Classical spins with off-diagonal and compass terms on the sodalite net, with J₁, Γ₁ and K₂

The infinite sodalite net has sites (2,1,0), (1,2,0), (2,0,1), (0,2,1), (1,0,2), (0,1,2), repeated with periods (2,2,2), (2,−2,2) and (−2,2,2), with metric R² = x² + y² + z². Each site has a classical unit vector S in three dimensions, and each pair of class 1 has the energy J₁ S·S′ − Γ₁ n_αn_β(S_αS′_β + S_βS′_α) and each pair of class 2 has the energy K₂(n·S)(n·S′). For the separation (x, y, z) from S to S′, n is the shortest integer vector along it, and α, β are the axes on which n is not zero.

class | R² | example | pairs per site
1 | 2 | (2,1,0) to (1,2,0) | 2
2 | 4 | (2,−1,0) to (2,1,0) | 1

Bound the ground-state energy per site, E₀, for (J₁, Γ₁, K₂) = (1, 5, 3), (−2, −4, −3), (5, 3, 2) and (−2, 1, 2).

Decimal bounds are rounded outwards (lower ones down, upper ones up). Gaps come from the printed bounds.

The Luttinger–Tisza method relaxes |S| = 1 on every site to ⟨|S|²⟩ = 1 on average. The energy is then a quadratic form in Fourier modes, so E₀ ≥ min λ(k), where λ is the lowest eigenvalue of Λ = ½ Σ M e^(ik·r), summed over the separations r from one sublattice to another, with M the matrix of a bond S·MS′. Here k·r = ux + vy + wz, and the sublattices are those of (0,1,2), (0,2,1), (1,0,2), (1,2,0), (2,0,1) and (2,1,0). The nonzero upper entries are
Λ(1x,2x) = Λ(1y,2y) = Λ(1z,2z) = Λ(5x,6x) = Λ(5y,6y) = Λ(5z,6z) = (1/2)J₁ e^(i(v−w))
Λ(1x,3x) = Λ(1y,3y) = Λ(1z,3z) = Λ(4x,6x) = Λ(4y,6y) = Λ(4z,6z) = (1/2)J₁ e^(i(u−v))
Λ(1x,3y) = Λ(1y,3x) = Λ(4x,6y) = Λ(4y,6x) = (1/2)Γ₁ e^(i(u−v))
Λ(1x,4x) = Λ(1y,4y) = Λ(1z,4z) = Λ(3x,6x) = Λ(3y,6y) = Λ(3z,6z) = (1/2)J₁ e^(i(−u−v))
Λ(1x,4y) = Λ(1y,4x) = Λ(3x,6y) = Λ(3y,6x) = −(1/2)Γ₁ e^(i(−u−v))
Λ(1x,5x) = Λ(1y,5y) = Λ(1z,5z) = Λ(2x,6x) = Λ(2y,6y) = Λ(2z,6z) = (1/2)J₁ e^(i(v+w))
Λ(1y,2z) = Λ(1z,2y) = Λ(5y,6z) = Λ(5z,6y) = (1/2)Γ₁ e^(i(v−w))
Λ(1y,5z) = Λ(1z,5y) = Λ(2y,6z) = Λ(2z,6y) = −(1/2)Γ₁ e^(i(v+w))
Λ(1y,6y) = K₂ cos 2v
Λ(2x,3x) = Λ(2y,3y) = Λ(2z,3z) = Λ(4x,5x) = Λ(4y,5y) = Λ(4z,5z) = (1/2)J₁ e^(i(−u−w))
Λ(2x,3z) = Λ(2z,3x) = Λ(4x,5z) = Λ(4z,5x) = −(1/2)Γ₁ e^(i(−u−w))
Λ(2x,4x) = Λ(2y,4y) = Λ(2z,4z) = Λ(3x,5x) = Λ(3y,5y) = Λ(3z,5z) = (1/2)J₁ e^(i(u−w))
Λ(2x,4z) = Λ(2z,4x) = Λ(3x,5z) = Λ(3z,5x) = (1/2)Γ₁ e^(i(u−w))
Λ(2z,5z) = K₂ cos 2w
Λ(3x,4x) = K₂ cos 2u

Symmetric points of the zone, with some exact eigenvalues, are:
k₁ = (0°, 0°, 0°): −2Γ₁ − K₂, −Γ₁ (×3), −J₁ (×3), Γ₁ − K₂ (×2), Γ₁ (×3), and six more
k₂ = (90°, 0°, 0°): −Γ₁ − K₂ (×2), −Γ₁ (×3), 2Γ₁ − K₂, J₁ (×3), Γ₁ (×3), and six more
k₃ = (45°, 45°, 0°): −Γ₁, −J₁, 0, J₁, Γ₁, and 13 more
k₄ = (45°, 45°, 45°): −J₁ − Γ₁, J₁ + Γ₁, and 16 more

For (1, 5, 3), the largest singular value of M is 6 in class 1 and 3 in class 2, so term by term E₀ ≥ −2·6 − 3 = −15.
In floating point, λ = −13, −8, −8.7738, −6 at the symmetric points. The least found is −13, at k₁. A grid of N steps along each reciprocal period misses at most B(2π/N)²/8, where B sums bounds on Λ's second derivatives in those phases. With B = 45/8, the grids N = 8, 64, 8192 (refined only where needed, in interval arithmetic) each have the least λ = −13, and so prove E₀ ≥ −13.44, −13.0068, −13.0001, in 2 s.
Noncoplanar spins with periods (2,2,2), (2,−2,2), (−2,2,2), pointing along [0,1,0] at (2,1,0); [−1,0,0] at (1,2,0); [0,0,−1] at (2,0,1); [0,0,1] at (0,2,1); [1,0,0] at (1,0,2); [0,−1,0] at (0,1,2), have energies per site, coupling by coupling, of (0, −10, −3) and E = −13. So −13.0001 ≤ E₀ ≤ −13. Relative to the size of the upper bound, the gaps were 15% (terms) and 0.00077% (Luttinger–Tisza, all from the grid and rounding).

For (−2, −4, −3), the largest singular value of M is 6 in class 1 and 3 in class 2, so term by term E₀ ≥ −2·6 − 3 = −15.
Here λ = −5.3723, −5, −5.4641, −6 at the symmetric points. The least found is −6, at k₄. With B = 45/8, the grids N = 8, 64, 8192 each have the least λ = −6, and so prove E₀ ≥ −6.44, −6.0068, −6.0001, in 8 s.
Noncoplanar spins, optimized in the 24-site cell with periods (4,4,0), (4,0,4), (0,4,4) (directions not listed), have energies (−2, −4, 0) and E = −6. So −6.0001 ≤ E₀ ≤ −6. The gaps were 150% (terms) and 0.0017% (Luttinger–Tisza, all from the grid and rounding).

For (5, 3, 2), the largest singular value of M is 8 in class 1 and 2 in class 2, so term by term E₀ ≥ −2·8 − 2 = −18.
Here λ = −8, −9.3899, −8.7284, −8 at the symmetric points. The least found is −9.3899, at k₂. With B = 6, the grids N = 8, 64, 8192 each have the least λ = −9.38987, and so prove E₀ ≥ −9.86, −9.3971, −9.3899, in 4 s.
Noncoplanar spins, optimized in the 12-site cell with periods (4,0,0), (0,4,0), (0,0,4) (directions not listed), have energies (−9.94601, 0, 0.55615) and E ≤ −9.3898. So −9.3899 ≤ E₀ ≤ −9.3898. The gaps were 92% (terms) and 0.0011% (Luttinger–Tisza, all from the grid and rounding).

For (−2, 1, 2), the largest singular value of M is 3 in class 1 and 2 in class 2, so term by term E₀ ≥ −2·3 − 2 = −8.
Here λ = −4, −3, −3.3723, −2.6458 at the symmetric points. The least found is −4, at k₁. With B = 51/16, the grids N = 8, 64, 8192 each have the least λ = −4, and so prove E₀ ≥ −4.25, −4.0039, −4.0001, in 2 s.
Noncoplanar spins with periods (2,2,2), (2,−2,2), (−2,2,2), pointing along [0,−1,0] at (2,1,0); [1,0,0] at (1,2,0); [0,0,1] at (2,0,1); [0,0,−1] at (0,2,1); [−1,0,0] at (1,0,2); [0,1,0] at (0,1,2), have energies (0, −2, −2) and E = −4. So −4.0001 ≤ E₀ ≤ −4. The gaps were 100% (terms) and 0.0025% (Luttinger–Tisza, all from the grid and rounding).